The order of the low levels of FO¹⁵⁺ at R = 0.4 bohr

Two electrons move in the continuum around fixed nuclei: F and O are a distance R apart, where R = 0.4. In atomic units Ĥ = h₁ + h₂ + 1/r₁₂, with h = −∇²/2 − 9/r_F − 8/r_O. Energies omit the nuclear repulsion, 72/0.4 = 180. The point group is C∞v, of whose rotations about the z axis only multiples of 45° are used to sort the states. Levels are numbered 1¹Σ⁺, 2¹Σ⁺, … in each sector. How much of their order can be proved?

Bounds are rounded outwards (lower ones down, upper ones up). Gaps come from the printed numbers.

The states of h below −12.6 are counted by the eigenvalues above 1 of its Birman–Schwinger kernel. Expanding that in 1300 Sturmians, with a bound on the rest, shows that eigenvalue number 14 is at most 0.948, so there are only 13: 5×σ + 3×π + δ. Gaussian orbitals |i⟩ approximate those, and 3×σ + 2×π more allow for correlation. Bounds on their residuals prove h ≥ Σ eᵢ|i⟩⟨i| − 12.6(1 − P), where P projects on all 20. These are the main ones used below, with their radius about the centre of charge, their mean inverse distance from each kind of centre (which shows where they sit) and their e:

orbital | √⟨r²⟩ | ⟨1/r_F⟩ | ⟨1/r_O⟩ | e
1σ | 0.244 | 7.42 | 3.98 | −62.918
2σ | 0.292 | 4.54 | 7.01 | −50.047
1π | 0.440 | 2.71 | 2.56 | −26.870
3σ | 0.619 | 2.36 | 1.95 | −22.188
4σ | 0.52 | 2.68 | 2.72 | −19.414
5σ | 0.73 | 1.88 | 2.13 | −18.018

Without repulsion a configuration has its bare energy, the sum of its e. A state with an electron outside P is only known to lie above −62.918 − 12.6 = −75.518, a ceiling on every bound from these orbitals. Bazley's projection restores part of the repulsion: by Cauchy–Schwarz, 1/r₁₂ is at least the operator that is (Q r₁₂ Q)⁻¹ on a set Q of configurations and 0 elsewhere, so that replacement lowers every level. Here Q holds all 400 products, and the true Ĥ in the same space gives upper bounds (8.3 s). Each gap is relative to the level's distance below the one-electron ion at −62.913.

level | leading configuration (uncertified) | its bare energy | lower | upper | gap
1¹Σ⁺ | (1σ)² 99% | −62.918 − 62.918 = −125.836 | −121.699 | −121.341 | 0.61%
1³Σ⁺ | 1σ 2σ over 99% | −62.918 − 50.047 = −112.965 | −110.500 | −110.446 | 0.11%
2¹Σ⁺ | 1σ 2σ 98% | −62.918 − 50.047 = −112.965 | −108.606 | −108.070 | 1.2%
3¹Σ⁺ | (2σ)² 99% | −50.047 − 50.047 = −100.094 | −96.277 | −95.810 | 1.4%
1³Π | 1σ 1π over 99% | −62.918 − 26.870 = −89.788 | −87.481 | −87.407 | 0.30%
1¹Π | 1σ 1π over 99% | −62.918 − 26.870 = −89.788 | −87.149 | −86.955 | 0.81%
2³Σ⁺ | 1σ 3σ over 99% | −62.918 − 22.188 = −85.106 | −83.270 | −83.219 | 0.25%
4¹Σ⁺ | 1σ 3σ 99% | −62.918 − 22.188 = −85.106 | −83.046 | −82.896 | 0.75%
3³Σ⁺ | 1σ 4σ 99% | −62.918 − 19.414 = −82.332 | −80.245 | −80.080 | 0.96%
5¹Σ⁺ | 1σ 4σ 99% | −62.918 − 19.414 = −82.332 | −80.045 | −79.690 | 2.1%
4³Σ⁺ | 1σ 5σ 99% | −62.918 − 18.018 = −80.936 | −79.369 | −79.309 | 0.37%

The same calculation puts every other level at −79.256 or above, so exactly 5·1 + 1·2 + 4·3 + 1·6 = 25 states lie lower, counting each level's spin and spatial degeneracy. The proved order is 1¹Σ⁺ < 1³Σ⁺ < 2¹Σ⁺ < 3¹Σ⁺ < 1³Π < 1¹Π < 2³Σ⁺ < 4¹Σ⁺ < 3³Σ⁺ < 5¹Σ⁺ < 4³Σ⁺.

Separate Temple–Lehmann bounds with correlated Gaussians narrow 1¹Σ⁺ to [−121.352710, −121.352622], 1³Σ⁺ to [−110.449576, −110.449444], 2¹Σ⁺ to [−108.09003, −108.08983], 3¹Σ⁺ to [−95.83030, −95.82976] and 1³Π to [−87.41620, −87.41340].

Where one configuration makes up at least half of both a triplet and a singlet of the same symmetry, the best of these enclosures test Hund's rule. The means are those of the pure configuration in each spin:

configuration | levels | ⟨r₁₂⟩ | ⟨1/r₁₂⟩ | singlet − triplet | lower level
1σ 2σ | 1³Σ⁺, 2¹Σ⁺ | 0.444, 0.287 | 2.52, 4.94 | [2.359414, 2.359746] | triplet
1σ 1π | 1³Π, 1¹Π | 0.487, 0.442 | 2.41, 2.91 | [0.26440, 0.46120] | triplet
1σ 3σ | 2³Σ⁺, 4¹Σ⁺ | 0.613, 0.601 | 1.91, 2.27 | [0.173, 0.374] | triplet
1σ 4σ | 3³Σ⁺, 5¹Σ⁺ | 0.534, 0.521 | 2.27, 2.67 | [0.035, 0.555] | triplet